From D towards DQG, one inequality at a time: HfH₄, (6e, 8o)

The model geometry is Td, with these bond lengths in Å: each Hf–H 1.85. H is the Coulomb Hamiltonian of 6 electrons in the 8 natural orbitals of a ¹A₁ CASSCF/def2-SVP (core potential on Hf) solution, with 5 inner orbitals (3 a₁, 1 b₁, 1 b₂) kept full. This finite model is defined by its integrals in double precision, and its lower bounds say nothing about the continuum.

Orbitals (C2v labels; main atomic weights; outer means beyond the valence shells):
1 (b₂): σ(Hf–H3, Hf–H4); H3/H4 1s 69%, Hf 5d 28%
2 (a₁): σ(Hf–H1, Hf–H2); H1/H2 1s 66%, Hf 5d 22%
3 (b₁): σ(Hf–H1, Hf–H2); H1/H2 1s 68%, Hf 5d 29%
4 (a₁): σ*(Hf–H1, Hf–H2); Hf 6s 40%, H1/H2 1s 26%, non-valence 14%
5 (b₁): σ*(Hf–H1, Hf–H2); Hf 5d 45%, H1/H2 1s 28%, non-valence 27%
6 (b₂): σ*(Hf–H3, Hf–H4); Hf 5d 50%, H3/H4 1s 28%, non-valence 22%
7 (a₁): σ*(Hf–H3, Hf–H4); Hf 6s 35%, H3/H4 1s 25%, non-valence 16%
8 (a₂): outer H1/H2 p

The determinant Φ with occupations |22200000⟩ lies at −49.7080 hartree. E is H's lowest singlet eigenvalue, in millihartree (mEh) from there, and −E will be called the correlation energy. Starting from the D lower bound, how much does each short violated inequality of type Q or G buy?

Energy bounds are rounded outwards (lower ones down, upper ones up). The gaps and percentages that follow come from the printed numbers.

⟨H⟩ is linear in the one- and two-electron density matrices (the moments), so its minimum under conditions that every state obeys is a lower bound, here certified in interval arithmetic. The minimizing moments are called the optimum. With annihilators a, occupations n = a†a and their total N, ⟨B†B⟩ ≥ 0 for any linear combination B of monomials aa (D), a†a† (Q) or a†a (G). The moments are spin-invariant, and obey the sum rules ⟨X(N − 6)⟩ = ⟨XS_z⟩ = 0 for X = 1 or a†a.

Full CI (318 ¹A₁ functions) gives a state Ψ with the leading weights |22200000⟩ 0.966, |21111000⟩ 0.012, |22002000⟩ 0.0038, |02200200⟩ 0.0037, |22020000⟩ 0.0034, |20220000⟩ 0.0031 and occupations 1.984, 1.975, 1.972, 0.025, 0.024, 0.010, 0.008, 0.002. Ψ proves E ≤ −42.63 and is numerically exact, so a lower bound's gap to that is its own slack. D gives E ≥ −1217.6, a gap of 2756% of the correlation energy, and DQG gives E ≥ −44.80 (5.1%, in 0.1 s). Each step below finds a few monomials that expose a violation in the last optimum, imposes the condition on all their combinations (a small block of its matrix), and minimizes again. Progress is given as a share of the way from D to DQG. Moments are uncertified, and those of the D optimum include the occupations 0.003, 2.856, 2.889, 0.143, 0.108, 0.000, 0.001, 0.001.

Step 1. The optimum violates G on orbitals 2, 3 [σ(Hf–H1, Hf–H2)]. Take B₁ = a†₂↑a₃↓ and B₂ = a†₃↑a₂↓.
rounded mean of | Ψ | D
B₁†B₁ = (1−n₂↑)n₃↓ = n₃↓ − n₂↑n₃↓ | 0.006 | 0.071
B₂†B₂ = n₂↓(1−n₃↑) = n₂↓ − n₂↓n₃↑ | 0.008 | 0.054
B₁†B₂ = a†₃↓a₂↑a†₃↑a₂↓ = −a†₃↑a†₃↓a₂↓a₂↑ | −0.006 | 2.749
In the last column the cross term's size exceeds the Cauchy–Schwarz limit √(0.071×0.054) = 0.062. For B = B₁ − B₂, ⟨B†B⟩ = 0.071 + 0.054 − 2×2.749 = −5.373, against 0.026 in Ψ. Then E ≥ −826.4, up by 391.2, and 33% of the way.

Step 2. The optimum violates G on orbitals 1 [σ(Hf–H3, Hf–H4)] and 3 [σ(Hf–H1, Hf–H2)]. For B = a†₁↑a₃↓, B†B = (1−n₁↑)n₃↓ = n₃↓ − n₁↑n₃↓ has the mean 0.008 in Ψ, but −1.508 in that optimum. Then E ≥ −761.8, up by 64.6, and 39% of the way.

Step 3. The optimum violates G on orbitals 1 [σ(Hf–H3, Hf–H4)] and 2 [σ(Hf–H1, Hf–H2)]. For B = a†₁↑a₂↓, B†B = (1−n₁↑)n₂↓ = n₂↓ − n₁↑n₂↓ has the mean 0.007 in Ψ, but −1.403 in that optimum. Then E ≥ −709.2, up by 52.6, and 43% of the way.

Step 4. The optimum violates G on orbitals 2, 3 [σ(Hf–H1, Hf–H2)]. Take B₁ = a†₂↑a₃↑ and B₂ = a†₂↓a₃↓.
rounded mean of | Ψ | after step 3
B₁†B₁ = (1−n₂↑)n₃↑ = n₃↑ − n₂↑n₃↑ | 0.012 | −0.159
B₂†B₂ = (1−n₂↓)n₃↓ = n₃↓ − n₂↓n₃↓ | 0.012 | −0.159
B₁†B₂ = a†₃↑a₂↑a†₂↓a₃↓ = −a†₂↓a†₃↑a₃↓a₂↑ | 0.006 | −0.583
The last column's −0.159 for B₁ is already impossible, and the cross term makes it worse. For B = B₁ + B₂, ⟨B†B⟩ = −0.159 − 0.159 − 2×0.583 = −1.484, against 0.036 in Ψ. Then E ≥ −630.4, up by 78.8, and 50% of the way.

Step 5. The optimum violates G on orbitals 1 [σ(Hf–H3, Hf–H4)] and 3 [σ(Hf–H1, Hf–H2)]. For B = a†₃↑a₁↓, B†B = n₁↓(1−n₃↑) = n₁↓ − n₁↓n₃↑ has the mean 0.014 in Ψ, but −0.493 in that optimum. Then E ≥ −565.0, up by 65.4, and 56% of the way.

Step 6. The optimum violates G on orbitals 1 [σ(Hf–H3, Hf–H4)] and 2 [σ(Hf–H1, Hf–H2)]. Take B₁ = a†₂↓a₁↓ and B₂ = a†₁↑a₂↑.
rounded mean of | Ψ | after step 5
B₁†B₁ = n₁↓(1−n₂↓) = n₁↓ − n₁↓n₂↓ | 0.012 | −0.015
B₂†B₂ = (1−n₁↑)n₂↑ = n₂↑ − n₁↑n₂↑ | 0.008 | −0.017
B₁†B₂ = a†₁↓a₂↓a†₁↑a₂↑ = a†₁↑a†₁↓a₂↓a₂↑ | 0.001 | −0.760
The last column's −0.017 for B₂ is already impossible, and the cross term makes it worse. For B = B₁ + B₂, ⟨B†B⟩ = −0.015 − 0.017 − 2×0.760 = −1.552, against 0.022 in Ψ. Then E ≥ −555.2, up by 9.8, and 56% of the way.

Step 7. The optimum violates G on orbitals 1 [σ(Hf–H3, Hf–H4)] and 3 [σ(Hf–H1, Hf–H2)]. Take B₁ = a†₁↑a₃↓ and B₂ = a†₃↑a₁↓.
rounded mean of | Ψ | after step 6
B₁†B₁ = (1−n₁↑)n₃↓ = n₃↓ − n₁↑n₃↓ | 0.008 | 0.000
B₂†B₂ = n₁↓(1−n₃↑) = n₁↓ − n₁↓n₃↑ | 0.014 | 0.000
B₁†B₂ = a†₃↓a₁↑a†₃↑a₁↓ = −a†₃↑a†₃↓a₁↓a₁↑ | 0.000 | 0.647
In the last column B₁ has a mean square of about zero, which by Cauchy–Schwarz leaves no room for such a cross term. For B = B₁ − B₂, ⟨B†B⟩ = 0.000 + 0.000 − 2×0.647 = −1.294, against 0.022 in Ψ. Then E ≥ −551.0, up by 4.2, and 57% of the way.

Step 8. The optimum violates Q on orbitals 2, 3 [σ(Hf–H1, Hf–H2)]. For B = a†₂↑a†₃↓, B†B = (1−n₂↑)(1−n₃↓) = 1 − n₂↑ − n₃↓ + n₂↑n₃↓ has the mean 0.006 in Ψ, but −0.456 in that optimum. Then E ≥ −359.1, up by 191.9, and 73% of the way.

Step 9. The optimum violates Q on orbital 1 [σ(Hf–H3, Hf–H4)]. For B = a†₁↑a†₁↓, B†B = (1−n₁↑)(1−n₁↓) = 1 − n₁↑ − n₁↓ + n₁↑n₁↓ has the mean 0.007 in Ψ, but −0.500 in that optimum. Then E ≥ −306.9, up by 52.2, and 78% of the way.

Step 10. The optimum violates Q on orbitals 2, 3 [σ(Hf–H1, Hf–H2)] and 4 [σ*(Hf–H1, Hf–H2)]. Take B₁ = a†₂↑a†₄↓ and B₂ = a†₃↑a†₃↓.
rounded mean of | Ψ | after step 9
B₁†B₁ = (1−n₂↑)(1−n₄↓) = 1 − n₂↑ − n₄↓ + n₂↑n₄↓ | 0.006 | 0.206
B₂†B₂ = (1−n₃↑)(1−n₃↓) = 1 − n₃↑ − n₃↓ + n₃↑n₃↓ | 0.008 | −0.018
B₁†B₂ = a₄↓a₂↑a†₃↑a†₃↓ = a†₃↑a†₃↓a₄↓a₂↑ | 0.000 | 0.340
The last column's −0.018 for B₂ is already impossible, and the cross term makes it worse. For B = B₁ − B₂, ⟨B†B⟩ = 0.206 − 0.018 − 2×0.340 = −0.492, against 0.014 in Ψ. Then E ≥ −276.6, up by 30.3, and 80% of the way.

Some later steps, taken in the same way:
step | type | the block's lowest eigenvalue | E ≥ | of the way | gap over −E
15 | Q | −0.23 | −168.7 | 89% | 296%
20 | G | −0.069 | −146.8 | 91% | 244%
30 | G | −0.027 | −138.0 | 92% | 224%
40 | G | −0.018 | −122.2 | 93% | 187%

At step 10, withdrawing the block of step 1, 2, 3, 4, 5, 6, 7, 8, 9 or 10 would cost 235.0, under 0.1, 3.4, 78.0, under 0.1, 15.8, 2.8, 233.0, 44.2 or 30.3 mEh. After step 40, the whole matrices still have an eigenvalue of −0.10 in Q and −0.28 in G.